The transverse-field Ising model on a square prism with all its sides capped, at Γ = 1.5

With Pauli matrices on 12 sites, H = C − Γ Σ Xᵢ and C = Σ J ZᵢZⱼ over 28 bonds:
J = −1 on 1–2, 1–4, 1–5, 1–9, 1–12, 2–3, 2–6, 2–9, 2–10, 3–4, 3–7, 3–10, 3–11, 4–8, 4–11, 4–12, 5–6, 5–8, 5–9, 5–12, 6–7, 6–9, 6–10, 7–8, 7–10, 7–11, 8–11, 8–12
Bound the lowest energy E₀.

Bounds are rounded outwards (lower ones down, upper ones up), and the values g(b) are rounded down before they are summed. Errors come from the printed bounds.

C is least, −28, in 2 configurations, such as all up. So −28 − 12×1.5 = −46 ≤ E₀ ≤ −28. Give each site half of its bonds' energy, of size at most ½Σ|J|. Xᵢ anticommutes with that, so E₀ ≥ −4×√(1.5² + 2²) − 8×√(1.5² + 2.5²) ≥ −33.324.

No off-diagonal element is positive, so E₀ ≥ min Hψ/ψ over configurations, for any ψ > 0 (Barta). Take ψ = r^(C/2) with r = 0.726. If flipping site i raises C by 2bᵢ, then Hψ/ψ = Σ g(bᵢ) with g(b) = −b/2 − 1.5×0.726ᵇ, which is at least −2.803 at b = 5, −2.417 at 4, −2.074 at 3, −1.791 at 2, −1.589 at 1, −1.5 at 0, −1.567 at −1, −1.846 at −2, −2.42 at −3, −3.4 at −4, −4.938 at −5. The worst configuration at each value of C:
C | configurations | down spins of the worst | Hψ/ψ
−28 | 2 | {} | 8g(5) + 4g(4) ≥ −32.092
−20 | 8 | {9} | 4g(5) + 3g(4) + 4g(3) + g(−4) ≥ −30.159
−18 | 16 | {1} | 4g(5) + 2g(4) + 3g(3) + 2g(2) + g(−5) ≥ −30.788
−14 | 32 | {1,9} | 3g(5) + 2g(4) + 2g(3) + g(2) + 2g(1) + g(−2) + g(−3) ≥ −26.626
−12 | 92 | {9,10} | 2g(5) + 2g(4) + 4g(3) + 2g(1) + 2g(−4) ≥ −28.714
−10 | 112 | {3,9} | g(5) + g(4) + 5g(3) + 2g(2) + g(1) + g(−4) + g(−5) ≥ −29.099
−8 | 128 | {2,5} | 2g(5) + g(4) + 2g(3) + 2g(2) + 2g(1) + g(0) + 2g(−5) ≥ −30.307
−6 | 256 | {1,9,10} | g(5) + g(4) + 3g(3) + g(2) + 2g(1) + g(−1) + g(−2) + g(−3) + g(−4) ≥ −25.644
−4 | 456 | {1…9} | g(4) + 4g(3) + 4g(1) + 3g(−4) ≥ −27.269
−2 | 496 | {4,9,10} | 3g(3) + 2g(2) + 4g(1) + 2g(−4) + g(−5) ≥ −27.898
0 | 512 | {4,7,9} | 2g(3) + 2g(2) + 4g(1) + g(0) + g(−4) + 2g(−5) ≥ −28.862
2 | 672 | {2,4,5} | g(5) + 2g(2) + 3g(1) + 2g(0) + g(−1) + 3g(−5) ≥ −30.533
4 | 690 | {1…8} | 8g(1) + 4g(−4) ≥ −26.312
6 | 400 | {2,4,7,9} | g(3) + g(2) + g(1) + 2g(0) + 3g(−1) + g(−2) + g(−3) + 2g(−5) ≥ −27.297
8 | 128 | {1,2,4,5,6,7} | 2g(1) + g(0) + 4g(−1) + 2g(−2) + 2g(−3) + g(−4) ≥ −22.878
10 | 64 | {1,2,4,5,7} | g(1) + 2g(0) + 3g(−1) + 2g(−2) + 3g(−3) + g(−5) ≥ −25.18
12 | 32 | {2,4,5,7} | 4g(0) + 4g(−1) + 4g(−5) ≥ −32.02
So Barta's bound is E₀ ≥ −32.092.

The eigenvector certifies −30.94239 ≤ E₀ ≤ −30.94238. It has mean X ≈ 0.33, and weight ≈ 0.72 on the 2 minima of C. Optimized Barta and Rayleigh bounds, with sizes counted after symmetry, and errors from that upper end relative to the 2.94238 that it gains below −28:
  log ψ ∝ C (1 parameter): −32.080 (39%) and −30.501 (15%)
  a weight per bond (3 parameters): −31.755 (28%) and −30.522 (14%)
  + ZᵢZⱼ at distance 2 (7 parameters): −31.296 (12%) and −30.822 (4.1%)
  + all ZᵢZⱼ (9 parameters): −31.203 (8.9%) and −30.834 (3.7%)
  + any function of each bᵢ (14 parameters): −30.972 (1.0%) and −30.9339 (0.29%)
Minimizing ⟨H⟩ subject only to ⟨O†O⟩ ≥ 0 needs no enumeration. It gives −31.291 (12%; 29 moments) with O spanned by 1 and single Paulis, −31.291 (12%; 72 moments) with bond ZZ too and −30.962 (0.67%; 520 moments, 0.9 s) with all bond strings.

The two simple lower bounds at other fields, each retuned:
Γ | anticommutation ≥ | r | Barta ≥ | E₀ ≤
0.25 | −28.17 | 0.49 | −28.12 | −28.08
1 | −30.49 | 0.661 | −29.78 | −29.30
3 | −45.67 | 0.8363 | −43.69 | −40.33
10 | −123.26 | 0.9491 | −122.09 | −120.77